Band minimum with Rashba spin–orbit coupling, in a hexagonal lattice with plane group p3m1

A spin-½ particle in the infinite plane has H = p² + 0.8 p₁σy − 0.8 p₂σx + V, where p₁ and p₂ are the components of −i∇ along ∇x and across it (on the side of ∇y), and

V = 0.2 C₁ + 0.1 C₂
C₁ = sin x − sin y − sin(x − y)
C₂ = cos 2x + cos 2y + cos(2x − 2y)

The coordinates are the phases bᵢ·r of the cell's reciprocal basis, so ∇² = ∂x² + ∂x∂y + ∂y², with energies in units of ħ²b₁²/2m. Reciprocal vectors G = (h, j) have integer entries, and |G|² = h² + hj + j². Bound its least energy E₁ over all Bloch vectors.

Bounds are rounded outwards (lower ones down, upper ones up), and squared distances are rounded up. Percentages come from the printed numbers.

Term by term V ≥ −(0.2×3 + 0.1×3) = −0.9, and subdividing the cell proves V ≥ v = −0.67. First bound E₀, the least energy of p² + V, whose eigenfunction is positive and so fully symmetric.

function | t = p² | mean square
f₁ = 1 | 0 | 1
f₂ = cos x + cos y + cos(x − y) | 1 | 3/2
f₃ = sin x − sin y − sin(x − y) | 1 | 3/2
f₄ = cos(2x − y) + cos(x − 2y) + cos(x + y) | 3 | 3/2
f₅ = cos 2x + cos 2y + cos(2x − 2y) | 4 | 3/2
f₆ = sin(3x − 2y) − sin(3x − y) + sin(2x − 3y) − sin(2x + y) − sin(x − 3y) + sin(x + 2y) | 7 | 3
f₇ = sin 3x − sin 3y − sin(3x − 3y) | 9 | 3/2

C₁f₁ = f₃
C₂f₁ = f₅
Vf₁ = 0.2 f₃ + 0.1 f₅
C₁f₃ = (3/2) f₁ − f₂ + f₄ − (1/2) f₅
C₂f₃ = −(1/2) f₃ + (1/2) f₆ + (1/2) f₇
Vf₃ = 0.3 f₁ − 0.2 f₂ − 0.05 f₃ + 0.2 f₄ − 0.1 f₅ + 0.05 f₆ + 0.05 f₇

Orthogonal to f₁ and f₃, p² + V ≥ t + v ≥ 1 − 0.67 = 0.33. So E = −0.073 is a lower bound if the Schur complement of p² + V − E on f₁ and f₃ is nonnegative. Each other function lowers that by at most the product of its couplings over t + v − E, which leaves [[a, b], [b, c]], with
a = 0.073 − 0.015/3.403 ≥ 0.0685
c = 1.5345 − 0.06/0.403 − 0.06/2.403 − 0.015/3.403 − 0.0075/6.403 − 0.00375/8.403 ≥ 1.3546
|b| = |0.3 + 0.015/3.403| ≤ 0.3045
As a > 0 and ac ≥ b², E₀ ≥ −0.073. From above, f₁ + u f₃ has energy (0.6 u + 1.425 u²)/(1 + 1.5 u²), and u = −0.2 gives E₀ ≤ −0.059. More functions give −0.0676 ≤ E₀ ≤ −0.0675.

Without V the least energy is min [p² − 0.8 |p|] = −0.16, so E₁ ≥ −0.830. Multiplying the minimizing spinor plane wave by that eigenfunction gives E₁ ≤ E₀ − 0.16 ≤ −0.227. Completing squares, H = (p₁ + 0.4σy)² + (p₂ − 0.4σx)² − 0.32 + V. A gauge field, even a matrix one, can't bring the kinetic energy below that of the spinor's modulus, so this diamagnetic inequality gives E₁ ≥ E₀ − 0.32 ≥ −0.388. Or give a share s of p² to the spin terms and the rest to V, and add the two parts' least energies. These rows include the best of s = 0.1, 0.2, …, 0.9:

s | spin part ≥ | lattice part ≥ | E₁ ≥
0.4 | −0.400 | −0.114 | −0.514
0.6 | −0.267 | −0.168 | −0.435
0.8 | −0.200 | −0.276 | −0.476

V's symmetries, with the spin turned to match, and time reversal leave 1/12 of the zone, a triangle with corners Γ = (0, 0), M = (1/2, 0) and K = (1/3, 1/3). Keep 74 spinor waves, and use H ≥ p² − 0.8 |p| − 0.67 on the rest, with |p| ≥ |G| − max |k|, in a Schur complement at energy 0.4, to get a lower matrix. Cut the domain into cells, and let μ be the lower matrix's least eigenvalue at k, which is at most the lowest band there. For any point c, μ − |k − c|² is concave in k, so its least value at the corners bounds the whole cell. With rounded entries, eight triangles give E₁ ≥ −0.275:

corners | μ there | c | squared distance to c | least difference
Γ, (1/4, 0), (1/6, 1/6) | −0.155, −0.238, −0.248 | (0.19, 0.12) | 0.074, 0.011, 0.002 | −0.250
(1/6, 1/6), (1/3, 1/12), (1/4, 1/4) | −0.248, −0.258, −0.266 | (0.28, 0.2) | 0.018, 0.011, 0.002 | −0.269
(1/4, 0), M, (1/6, 1/6) | −0.238, −0.251, −0.248 | (0.34, 0.08) | 0.022, 0.020, 0.023 | −0.271
(1/4, 1/4), (1/3, 1/12), (1/3, 5/24) | −0.266, −0.258, −0.267 | (0.3, 0.2) | 0.003, 0.011, 0.002 | −0.269
(1/4, 1/4), (1/3, 5/24), K | −0.266, −0.267, −0.271 | (0.3, 0.3) | 0.008, 0.007, 0.004 | −0.275
(1/3, 1/12), (5/12, 1/6), (1/3, 5/24) | −0.258, −0.265, −0.267 | (0.36, 0.17) | 0.011, 0.004, 0.002 | −0.269
(1/3, 1/12), M, (5/12, 1/6) | −0.258, −0.251, −0.265 | (0.39, 0.14) | 0.010, 0.017, 0.003 | −0.268
(1/3, 5/24), (5/12, 1/6), K | −0.267, −0.265, −0.271 | (0.36, 0.27) | 0.007, 0.009, 0.004 | −0.275

Ritz's value at K gives E₁ ≤ −0.270229. The slack is the distance to the best upper bound, as a share of E₀ − E₁ ≈ 0.203. Now bisect the worst cell repeatedly, each half keeping its parent's bound if that is better. Here the corner values and distances aren't rounded.

method | E₁ ≥ | slack | time
diamagnetic | −0.388 | 58% | –
sharing, s = 0.6 | −0.435 | 81% | –
one triangle | −0.307 | 18% | 7 ms
eight triangles | −0.2736 | 1.7% | 78 ms
30 triangles | −0.270272 | 0.021% | 0.3 s

So −0.270272 ≤ E₁ ≤ −0.270229. At Γ the band is at least −0.155, so the minimum isn't there. The spin terms gain between 1.26 and 1.27 times what they do without V. At other couplings:

spin–orbit terms times | E₀ − E₁ | without V | a near-best k
0.5 | [0.045, 0.046] | 0.040 | (0.13, 0.11)
1 | [0.202, 0.203] | 0.160 | (0.33, 0.33)
1.5 | [0.448, 0.449] | 0.360 | (0.33, 0.33)